Glauber dynamics of the hard-core gas on the honeycomb lattice with a site on every edge

Every site of the honeycomb lattice with a site on every edge (each corner site has 3 neighbours; each edge site has 2 neighbours) has a particle (●) or none (○). A configuration's weight has a factor 0 per bond with both ends occupied, 3/2 per particle on corner sites and 1/2 per particle on edge sites. At rate 1 each site is redrawn given the rest. Bound the generator's least nonzero decay rate Δ, for all large periodic systems whose sides are multiples of 6 cells.

All bounds and ranges are rounded outwards (lower limits down, upper ones up). The percentage width comes from the printed bounds.

Dobrushin's bound. A one-site difference between two coupled copies heals at rate 1. It spreads to a neighbour no faster than its influence, the total variation by which it changes that neighbour's law. So Δ ≥ 1 − Σ influence. Throughout, outside neighbours are treated as independent, even if shared or adjacent, which only adds cases. A site's law, as one neighbour (the partner) changes, with one row for each value of its odds:
other neighbours | odds ●:○ without the partner | P(●) if the partner is ●, ○ | influence
corner site:
●● | 0:1 | 0, 0 | 0
○○ | 3:2 | 0, 3/5 | 3/5
edge site:
● | 0:1 | 0, 0 | 0
○ | 1:2 | 0, 1/3 | 1/3
Here weighting corner and edge sites 6:7 multiplies each term by the neighbour's weight over the site's, and 1 − max((7/2)·1/3, (12/7)·3/5) is −1/6, so it fails.

Pairs. Minus the generator is a sum H of projectors hₓ = 1 − (conditional average over site x), which commute unless adjacent, so H² ≥ H + Σ{h,h′} over bonds. Also {h,h′} ≥ −c(th + h′/t) for any t > 0, with c the two sites' maximal correlation given the rest. The largest distinct values:
their odds without each other | joint weights | c²
3:2, 1:2 | [[0,3], [1,2]] | 3²/(3·3·1·5) = 1/5
So c ≤ 0.4473. Then weighting corner and edge sites 5:4 multiplies each term by the neighbour's weight over the site's, and 1 − max((12/5)·0.4473, (5/2)·0.4473) is about −0.12, so it fails.

Clusters. A semidefinite program shares the products in H² among the bonds and the connected sets of k sites, so that each set's Σb{h,h′} + Σah is ≥ 0 for every boundary. Then Δ ≥ 1 − Σa, summed over the sets that contain a site.
k | shapes | boundary cases | Δ ≥ (each a constant) | Δ ≥ (each a depends on the neighbours) | unknowns in the latter | seconds
2 | 1 | 3 | fails (≈ −0.095) | fails (≈ −0.095) | 2 | 0.01
3 | 2 | 11 | 0.205 | 0.205 | 10 | 0.03
4 | 2 | 15 | 0.238 | 0.238 | 16 | 0.05
5 | 3 | 25 | 0.270 | 0.270 | 31 | 0.1
Without the positive products of non-neighbours, k = 5 gives 0.0389.

Upper bound. Δ ≤ ⟨H²⟩/⟨H⟩ for any test function. Take Σεₓuₓ, with u = 1, 0 on ●, ○ and ε alternating in sign, of size 3:4 on corner and edge sites. With dₓ = hₓuₓ, the ratio is 1 + 2Σ_bonds Re(ε*ε′)⟨dd′⟩/Σ_sites |ε|²⟨d²⟩. Each average lies between its extremes over all boundary conditions of a surrounding patch:
patch | ⟨d²⟩ corner | ⟨d²⟩ edge | ⟨dd′⟩ | Δ ≤
5 sites (0.01 s) | 0.123 to 0.223 | 0.049 to 0.154 | 0.019 to 0.0667 | 0.761
10 sites (0.02 s) | 0.135 to 0.186 | 0.065 to 0.102 | 0.0209 to 0.0356 | 0.635
14 sites (0.04 s) | 0.162 to 0.185 | 0.0714 to 0.0967 | 0.0249 to 0.0356 | 0.551
20 sites (0.6 s) | 0.162 to 0.175 | 0.0719 to 0.0821 | 0.0271 to 0.0316 | 0.450
Per cell, the last is 1 + (−144·0.0271)/(18·0.175 + 48·0.0821). So 0.270 ≤ Δ ≤ 0.450, a width of 40% of the upper bound.